Weighted clusters for a compass–Heisenberg-type model on the triangle-decorated diamond lattice, K = (−1, −1, −1), J = 0.3

Spins 1/2 with Pauli matrices σ = (X, Y, Z) sit on the infinite diamond lattice with an extra site joined to both ends of every bond. Its 3D cell has six sites (A1, A2, B1 to B4), and A2(1,0,0) is A2 shifted by (1,0,0) cells. Each cell's twelve bonds form three symmetry classes:
class 1, K₁ = −1: x-bonds A1–A2, A1–A2(1,0,0), A1–A2(0,1,0), A1–A2(0,0,−1) (original bonds, making a connected net)
class 2, K₂ = −1: y-bonds A1–B2, A1–B3(0,1,0), A2–B1, A2–B4 (making three-site paths)
class 3, K₃ = −1: x-bonds A1–B1, A1–B4(0,0,−1), A2–B2(−1,0,0), A2–B3 (making three-site paths)
H = Σ K σᵞᵢσᵞⱼ + J Σ σᵢ·σⱼ counts each bond once, with J = 0.3. Here γ is the bond's own axis. Bound the ground-state energy per site, e.

Bounds are rounded outwards (lower ones down, upper ones up), and a tiny safety margin can shift even round values. Unless stated otherwise, gaps and percentages come from the printed numbers.

Let k₁, k₂, k₃ be the means of ⟨σᵞσᵞ⟩ over each class and c₁, c₂, c₃ those of ⟨σ·σ⟩ over each class. Then e = −(2/3)k₁ − (2/3)k₂ − (2/3)k₃ + 0.2 c₁ + 0.2 c₂ + 0.2 c₃. One bond is diagonal in Bell states, with levels 0.1, 1.3, −0.7, −0.7. Term by term, e ≥ −2 × 0.7 = −1.4000.

Any state bounds e from above. These repeat a unit along the given cell vectors, perhaps with commuting or disjoint gates on top, so that interval arithmetic can evaluate them on the infinite lattice.
optimized unit | repeated by | e ≤
six unentangled spins | (1,0,0) (0,1,0) (0,0,1) | −0.8666
six spins with 12 commuting gates exp(−iθSᶻSᶻ), one a bond, in local axes | (1,0,0) (0,1,0) (0,0,1) | −0.8897
one 12-site cluster | (1,0,0) (1,−1,1) (0,1,1) | −0.8822
one 16-site and two 1-site clusters joined by three 4-site gates | (1,1,1) (1,0,−1) (1,−1,0) | −0.8907

For Anderson's cluster bound, spread one cell's total couplings, −4 for k₁, −4 for k₂, −4 for k₃, 1.2 for c₁, 1.2 for c₂ and 1.2 for c₃, over the matching terms in a cluster, to make an operator W. Averaged over its symmetry copies, ⟨W⟩ = 6e in the ground state, so e ≥ λ/6 for its lowest eigenvalue λ. The weights can be tuned, and other terms added with weights that cancel over equivalent places, since neither changes that average. These are six of 50 clusters tried with tuned weights, each the best trade-off of bound and simplicity in its size range, except IV, picked as a weaker contrast:
I, A1 with four of its eight neighbours: A1, A2(1,0,0), A2(0,1,0), B2, B3(0,1,0)
II, B1 with its two neighbours and four further sites: B1, A1, A2, B3, B2(−1,0,0), A1(−1,0,0), A1(0,−1,0)
III, A1 with its eight neighbours: A1, A2, A2(0,0,−1), B1, B4(0,0,−1), A2(1,0,0), A2(0,1,0), B2, B3(0,1,0)
IV, A1 with six of its eight neighbours and two further sites: A1, A2, A2(0,0,−1), B1, B4(0,0,−1), A2(1,0,0), A2(0,1,0), B3(1,0,0), B2(−1,1,0)
V, A1 with its eight neighbours and two further sites: A1, A2, A2(0,0,−1), B1, B4(0,0,−1), A2(1,0,0), A2(0,1,0), B2, B3(0,1,0), A1(0,0,1), A1(0,0,−1)
VI, A1 with its eight neighbours and four further sites: A1, A2, A2(0,0,−1), B1, B4(0,0,−1), A2(1,0,0), A2(0,1,0), B2, B3(0,1,0), B3, B2(−1,0,0), B3(0,0,−1), B2(−1,0,−1)

The table has certified lower bounds on e, with the number of free weights in brackets. The gap is from a row's best bound to the best trial state's energy, relative to that energy's magnitude, 0.8907.
cluster | sites | bonds by class | equal weights | tuned weights | added pair terms | added four-site terms | gap | seconds
I | 5 | 2+2+2 | −0.9702 | none free | none free | none free | 8.9% | <0.1
II | 7 | 3+3+3 | −0.9571 | −0.9351 (6) | −0.9310 (12) | none free | 4.5% | 0.4
III | 9 | 4+4+4 | −0.9377 | −0.9201 (6) | −0.9124 (12) | not run | 2.4% | 0.5
IV | 9 | 4+2+4 | −1.0980 | −0.9884 (4) | −0.9864 (11) | not run | 11% | 0.6
V | 11 | 6+4+4 | −0.9338 | −0.9158 (8) | −0.9076 (22) | not run | 1.9% | 4
VI | 13 | 4+4+8 | −0.9371 | −0.9134 (8) | −0.9078 (25) | not run | 1.9% | 19
On V, tuned weights close 42% of the gap from −0.9338 and added pair terms 19%. The 7 sites of II beat the 9 of IV by 0.0554.

Number the sites of V from 1 to 11. Each row's terms share its weight evenly.
for | terms | equal weight | mean in a ground state of that W | tuned weight
k₁ | 1–2, 1–3 | −4/3 | 0.234 | −2.57
k₁ | 1–6, 1–7 | −4/3 | 0.246 | −0.54
k₁ | 2–10, 3–11 | −4/3 | 0.398 | −0.89
k₂ | 1–8, 1–9 | −2 | 0.789 | −2.79
k₂ | 2–4, 3–5 | −2 | 0.874 | −1.21
k₃ | 1–4, 1–5 | −2 | 0.273 | −1.96
k₃ | 6–8, 7–9 | −2 | 0.506 | −2.04
c₁ | 1–2, 1–3 | 0.4 | −0.470 | 0.92
c₁ | 1–6, 1–7 | 0.4 | −0.447 | −0.1
c₁ | 2–10, 3–11 | 0.4 | −0.175 | 0.38
c₂ | 1–8, 1–9 | 0.6 | 0.915 | 0.28
c₂ | 2–4, 3–5 | 0.6 | 0.959 | 0.92
c₃ | 1–4, 1–5 | 0.6 | −0.418 | 0.46
c₃ | 6–8, 7–9 | 0.6 | 0.026 | 0.74
Equal weights let k₃ be 0.273 on 1–4 but 0.506 on the equivalent 6–8. Tuning gives these two terms the weights −0.98 and −1.0, and both means become 0.304 in a mixture of the tuned W's lowest states. With these rounded weights, interval Cholesky factorization proves W ≥ −5.4947, so e ≥ −0.9158.

That optimum still tells apart operators that the lattice makes equivalent. Added terms equalize the sets (a), (b) and (c) in turn, each the best of up to four tried, using three of the 14 further free weights.
set | added terms | mean just before its turn | weight
(a) | Z₁Z₈, Z₁Z₉ | −0.064 | 0.24
(a) | Z₂Z₄, Z₃Z₅ | −0.240 | −0.24
(b) | X₄X₁₀, X₅X₁₁ | 0.029 | −0.09
(b) | X₆X₉, X₇X₈ | 0.116 | 0.09
(c) | Z₁Z₄, Z₁Z₅ | 0.142 | −0.36
(c) | Z₆Z₈, Z₇Z₉ | 0.187 | 0.36
The 14 earlier weights are now −2.35, −1.27, −0.38, −2.65, −1.35, −2, −2, 0.7, 0.36, 0.14, 0.17, 1.03, 0.59, 0.61. With this rounding, W ≥ −5.4588, so e ≥ −0.9098, a gain of 0.006. With unrounded weights, the three steps bring 68%, 9% and 23% of the gain. The table's −0.9076 comes from a separate certificate, with all 22 free weights tuned to seven decimals.

The best lower bound is the table's entry for V with added pair terms, whose certificate isn't printed. So −0.9076 ≤ e ≤ −0.8907, which is 0.0241 to 0.0410 below the unentangled state's −0.8666.
uncertified mean | optimum of cluster V | best trial state | difference × coefficient in e
k₁ | 0.2400 | 0.0599 | 0.1201
k₂ | 0.8757 | 0.9641 | −0.0589
k₃ | 0.2314 | 0.1309 | 0.0670
c₁ | −0.4997 | −0.8438 | −0.0688
c₂ | 0.9675 | 0.9702 | 0.0005
c₃ | −0.5154 | −0.7304 | −0.0430
The last column adds up to 0.0169, which is cluster V's gap.

Retuning cluster V, without added terms, at other values of J gives these bounds, beside some of its uncertified means:
J | e ≥ | c₁ | c₂ | c₃
−0.3 | −1.9829 | 0.98 | 1.00 | 0.98
−0.1 | −1.5915 | 0.96 | 1.00 | 0.96
0.1 | −1.2097 | 0.90 | 0.99 | 0.90
0.5 | −1.0001 | −1.00 | 1.00 | −1.00
0.7 | −1.1615 | −1.10 | 0.96 | −1.24
1.1 | −1.6020 | −0.95 | 0.55 | −1.51
Used as a trial state at another J, the original ground state has energy e + ((2/3)c₁ + (2/3)c₂ + (2/3)c₃)(J − 0.3), which can't be below that row's bound. Since e ≤ −0.8907, J = 0.5 gives (2/3)c₁ + (2/3)c₂ + (2/3)c₃ ≥ (−1.0001 + 0.8907)/0.2 ≥ −0.547 and J = 0.1 gives (2/3)c₁ + (2/3)c₂ + (2/3)c₃ ≤ (−1.2097 + 0.8907)/(−0.2) ≤ 1.595.